Contact forces on a line: energy bounds for ABC with masses 4 : 1 : 1

Particles on a continuous line, at zero total momentum, have H = Σpᵢ²/2mᵢ − Σgᵢⱼ δ(xᵢ − xⱼ), with ħ = 1, masses m_A = 4, m_B = 1 and m_C = 1, and couplings g_AC = 1, g_BC = 2 and g_AB = 1, 2 or 5. Bound the bottom E of the spectrum of ABC, and test its stability.

Bounds given as decimals are rounded outwards (lower ones down, upper ones up), and decimal values of ε down. Percentages come from the printed numbers.

Pairs. If the kinetic energy is shared out as Σaᵢⱼpᵢⱼ², with pᵢⱼ conjugate to xᵢ − xⱼ, each attractive pair contributes at least −g²/4a. With μ the reduced mass, the naive a = 1/(4μ) drops the pairs' overall motion, and Hall and Post's a = (mᵢ + mⱼ)/(2μΣm) does not. Their optimized version also mixes spectators' momenta into each pᵢⱼ (particles are numbered alphabetically). Percentages are gaps to the best upper bound, relative to its size.
For g_AB = 1, the attractive pairs AB, AC and BC get a = (5/16, 5/16, 1/2) and E ≥ −4/5 − 4/5 − 2 = −18/5 (51%), or a = (25/48, 25/48, 1/3) and E ≥ −12/25 − 12/25 − 3 = −99/25 (66%). With p₁₂ = (p₁ − p₂)/2 + (1/16)p₃, p₁₃ = (p₁ − p₃)/2 + (1/16)p₂ and p₂₃ = (p₂ − p₃)/2, the shares can be a = (0.3629, 0.3629, 0.7703), rounded down, and E ≥ −2.676 (12%).
For g_AB = 2, the attractive pairs AB, AC and BC get a = (5/16, 5/16, 1/2) and E ≥ −16/5 − 4/5 − 2 = −6 (54%), or a = (25/48, 25/48, 1/3) and E ≥ −48/25 − 12/25 − 3 = −27/5 (38%). With p₁₂ = (p₁ − p₂)/2 + (3/26)p₃, p₁₃ = (p₁ − p₃)/2 + (2/9)p₂ and p₂₃ = (p₂ − p₃)/2 + (5/42)p₁, the shares can be a = (0.5073, 0.3004, 0.6511), rounded down, and E ≥ −4.340 (11%).
For g_AB = 5, the attractive pairs AB, AC and BC get a = (5/16, 5/16, 1/2) and E ≥ −20 − 4/5 − 2 = −114/5 (78%), or a = (25/48, 25/48, 1/3) and E ≥ −12 − 12/25 − 3 = −387/25 (21%). With p₁₂ = (p₁ − p₂)/2 + (5/24)p₃, p₁₃ = (p₁ − p₃)/2 + (37/88)p₂ and p₂₃ = (p₂ − p₃)/2 + (16/49)p₁, the shares can be a = (0.6085, 0.2342, 0.4961), rounded down, and E ≥ −13.36 (4.3%).

Orderings. Cut space into the orderings of the particles, and split each contact's g into shares y and y′ for the two orderings that meet there. In one ordering, give the particles numbers u that step up by y from left to right. Completing the squares |∂ᵢΨ + 2mᵢuᵢΨ|², with Σmu shifted to 0, absorbs those shares and leaves the energy ε = −2[Σmu² − (Σmu)²/Σm], so E ≥ min ε. One choice is y = g/2. Another is Barta's, 2mᵢuᵢ = −∂ᵢ ln ψ for ψ = exp(−Σκᵢⱼ|xᵢ − xⱼ|) with κ = μg, and then ε is ψ's local energy. Mirror images are counted together.
For g_AB = 1, κ = 4/5 (AB), 4/5 (AC) and 1 (BC).
ordering | ε for y = g/2 | 2mu from ψ | its ε
ABC | −11/3 | −8/5, −1/5, 9/5 | −49/25
ACB | −11/3 | −8/5, −1/5, 9/5 | −49/25
BAC | −1 | −9/5, 0, 9/5 | −81/25
Halving is limited by ABC, where u = (0, 1/2, 3/2) and E ≥ −2[5/2 − 2²/6] = −11/3 (54%). Barta's choice is limited by BAC, and gives E ≥ −81/25 (36%).
For g_AB = 2, κ = 8/5 (AB), 4/5 (AC) and 1 (BC).
ordering | ε for y = g/2 | 2mu from ψ | its ε
ABC | −7 | −12/5, 3/5, 9/5 | −63/25
ACB | −11/3 | −12/5, −1/5, 13/5 | −103/25
BAC | −29/12 | −13/5, 4/5, 9/5 | −127/25
Halving is limited by ABC, where u = (0, 1, 2) and E ≥ −2[5 − 3²/6] = −7 (79%). Barta's choice is limited by BAC, and gives E ≥ −127/25 (30%).
For g_AB = 5, κ = 4 (AB), 4/5 (AC) and 1 (BC).
ordering | ε for y = g/2 | 2mu from ψ | its ε
ABC | −25 | −24/5, 3, 9/5 | −9
ACB | −11/3 | −24/5, −1/5, 5 | −77/5
BAC | −35/3 | −5, 16/5, 9/5 | −77/5
Halving is limited by ABC, where u = (0, 5/2, 7/2) and E ≥ −2[37/2 − 6²/6] = −25 (95%). Barta's choice is limited by ACB, and gives E ≥ −77/5 (20%).

Best shares. Maximizing min ε, with y + y′ ≥ g at each contact, is a convex problem, whose solution is rounded here. The last column compares its multipliers with the orderings' probabilities in the best one-term trial state, each rounded so that they add up to 1. For g_AB = 1:
ordering | y | ε | probability
ABC | 0.225, 1 | −2.402 | 0.308 / 0.334
ACB | 0.225, 1 | −2.402 | 0.308 / 0.333
BAC | 0.775, 0.775 | −2.403 | 0.384 / 0.333
So E ≥ −2.403, and with six decimals in y, E ≥ −2.402 (0.76%, 0.05 s).
For g_AB = 2:
ordering | y | ε | probability
ABC | 0.784, 0.705 | −3.942 | 0.311 / 0.357
ACB | 0.273, 1.295 | −3.937 | 0.274 / 0.272
BAC | 1.216, 0.727 | −3.935 | 0.415 / 0.371
So E ≥ −3.942, and with six decimals in y, E ≥ −3.938 (0.92%, 0.02 s).
For g_AB = 5:
ordering | y | ε | probability
ABC | 2.39, −0.42 | −12.85 | 0.354 / 0.395
ACB | 0.42, 2.42 | −12.95 | 0.192 / 0.168
BAC | 2.61, 0.58 | −12.93 | 0.454 / 0.437
So E ≥ −12.95, and with six decimals in y, E ≥ −12.901 (0.75%, 0.01 s).

Upper bounds. The state exp(−Σ c × gap between neighbours) is continuous if each rate c depends only on the two groups that the gap separates, and an ordering then has weight Π1/c, as does its mirror image.
For g_AB = 1, ψ has c = 8/5 (A|BC), 9/5 (B|AC) and 9/5 (C|AB), and the weighted mean of its ε gives E ≤ −153/65. Rates (1.8, 1.8, 1.8) give −2.370, and a sum of six such terms gives −2.384 (0.5 s).
For g_AB = 2, ψ has c = 12/5 (A|BC), 13/5 (B|AC) and 9/5 (C|AB), and the weighted mean of its ε gives E ≤ −327/85. Rates (2.6, 2.5, 1.9) give −3.879, and a sum of six such terms gives −3.902 (0.6 s).
For g_AB = 5, ψ has c = 24/5 (A|BC), 5 (B|AC) and 9/5 (C|AB), and the weighted mean of its ε gives E ≤ −12.64. Rates (5.2, 4.7, 2) give −12.754, and a sum of six such terms gives −12.805 (1 s).

Result. The same method bounds the fragments, whose energies are the break-up thresholds. For g_AB = 1, −2.402 ≤ E ≤ −2.384. The thresholds obey E(BC) ≥ −1, E(AB) ≥ −2/5 and E(AC) ≥ −2/5, so ABC is stable by at least 1.3. For g_AB = 2, −3.938 ≤ E ≤ −3.902. The thresholds obey E(AB) ≥ −8/5, E(BC) ≥ −1 and E(AC) ≥ −2/5, so ABC is stable by at least 2.3. For g_AB = 5, −12.901 ≤ E ≤ −12.805. The thresholds obey E(AB) ≥ −10, E(BC) ≥ −1 and E(AC) ≥ −2/5, so ABC is stable by at least 2.8.